Band bottom of a body-centred tetragonal array of quantum dots with space group I4₁/a

A particle in the infinite continuum has H = −∇²/(4π²) + V. The cell is spanned by perpendicular vectors of lengths 1, 1 and 1.5, with the extra translation (1/2, 1/2, 1/2). With centres in fractional coordinates, V = −0.8 in balls of radius 0.17 centred at (1/8, 0, 0.8), (1/8, 1/2, 0.2), (1/4, 1/8, 0.05), (1/4, 3/8, 0.45), (1/4, 5/8, 0.95), (1/4, 7/8, 0.55), (3/8, 0, 0.3) and (3/8, 1/2, 0.7); and V = 0 elsewhere. Bound its least energy E₀.

Bounds are rounded outwards (lower ones down, upper ones up), and each term in a sum's upper bound is rounded up. Percentage widths come from the printed numbers.

The balls fill f = 16×(4π/3)×0.17³/1.5 ≈ 0.219515 of the cell. So ⟨V⟩ ≈ −0.175612, its variance is σ² ≈ 0.10965, and −0.8 ≤ E₀ ≤ −0.1756. Wave vectors are listed in the reciprocal basis, so exp(2πi G·r) is periodic for integers G = (h, j, l) with h + j + l even, and |G|² = h² + j² + (4/9)l². The ground state is periodic, and every wave but the constant has kinetic energy t = |G|² ≥ 13/9. Temple's bound is ⟨V⟩ − σ²/(13/9 − 0.8 − ⟨V⟩) ≥ −0.310. Capping all those t at 13/9 lowers H to 13/9 + V minus 13/9 times the projector on the constant. So E is a lower bound if 13/9 + V − E is positive, with harmonic mean at least 13/9. At E = −0.2757 that mean is 1/(0.219515/(13/9 − 0.5243) + 0.780485/(13/9 + 0.2757)) ≈ 1.44446.

The Fourier coefficients are V(G) = V f F S, where F = 3(sin x − x cos x)/x³ at x = 2π|G| × radius, and S is the mean of exp(−2πi G·r) over the centres. Let w sum |V(G)|² over a set of equivalent G, so that by Parseval the w total σ². Among the first shells, it vanishes for (0, 0, 2), (1, 1, 0) and (1, 1, 2). Off the constant, H ≥ t − 0.8, so by the Schur complement any E below 29/45 with Σ w/(t − 0.8 − E) ≤ ⟨V⟩ − E is a lower bound. Try E = −0.2007, with F and w calculated from unrounded values:

G | count | t | x | F | S | w | w/(t − 0.5993) ≤
(1, 0, 1) | 8 | 13/9 | 1.28 | 0.845 | 0.109 | 0.00210 | 0.00249
(2, 0, 0) | 4 | 4 | 2.14 | 0.612 | −0.5 | 0.01155 | 0.00340
(1, 0, 3) | 8 | 5 | 2.39 | 0.534 | −0.286 | 0.005761 | 0.00131
(2, 1, 1) | 8 | 49/9 | 2.49 | 0.502 | 0.585 | 0.02125 | 0.00439
(1, 2, 1) | 8 | 49/9 | 2.49 | 0.502 | −0.366 | 0.008336 | 0.00173

The remaining 0.06065, or 55% of σ², has t ≥ 52/9 and adds at most 0.01172. The total, 0.02504, is under ⟨V⟩ − E ≥ 0.02508, so E₀ ≥ −0.2007, which beats −0.2757.

In real space, cut out a ball of radius 0.207 around each dot, with a free (Neumann) wall, which can only lower the energy. These don't overlap, and H ≥ 0 between them. At E = −0.4505 the radial solution sin(qr)/r has q ≈ 3.7145, no node, and u′/u ≈ −0.803 at r = 0.17. The outer solution, with decay rate 4.217 and no slope at the wall, has the lower value −0.804 there. Joined, they make a positive u with Hu ≥ Eu, so E₀ ≥ −0.4505, which is no better than −0.2007.

Now keep all waves below t = Λ, and write [g] for a function's matrix in them. Schur's bound subtracts ([V²] − [V]²)/(Λ − 0.8 − E) from [V]. Capping the kinetic energy at Λ replaces [V] by [1/(Λ + V − E)]⁻¹ − Λ + E, since a positive g is at least [1/g]⁻¹. Either way, E is a lower bound if t plus that matrix has no eigenvalue below E.

waves | Λ | Ritz (upper) | Schur | capped | width/(⟨V⟩ − E₀) | time
1 | 13/9 | −0.17 | −0.30 | −0.28 | 682% | 4 ms
15 | 34/9 | −0.176 | −0.212 | −0.210 | 211% | 5 ms
59 | 64/9 | −0.1885 | −0.1975 | −0.1970 | 53% | 13 ms
153 | 121/9 | −0.1911 | −0.1938 | −0.1938 | 17% | 48 ms
379 | 229/9 | −0.1913 | −0.1926 | −0.1926 | 8.1% | 0.3 s
975 | 421/9 | −0.19173 | −0.19214 | −0.19214 | 2.5% | 2.8 s

So −0.19214 ≤ E₀ ≤ −0.19173. The table's percentages take ⟨V⟩ − E₀ as 0.016118. From 153 waves on, the width falls about as Λ^−1.5. The Ritz state has kinetic energy 0.017, and 26% of its weight in the balls, which fill 22%.

Second-order perturbation theory has Σw/t ≈ 0.00145 + 0.00289 + 0.00115 + 0.00390 + 0.00153, plus at most 0.01050. Its energy, in [−0.1971, −0.1865], isn't placed on either side of E₀ by these bounds.

At other strengths:

V scaled by | ⟨V⟩ | capped, one wave | E₀ from 379 waves
−1 | 0.1756 | 0.1193 | [0.1606, 0.1617]
0.25 | −0.0439 | −0.0491 | [−0.04492, −0.04484]
1 | −0.1756 | −0.2757 | [−0.1926, −0.1913]
4 | −0.7024 | −2.2139 | [−1.020, −0.996]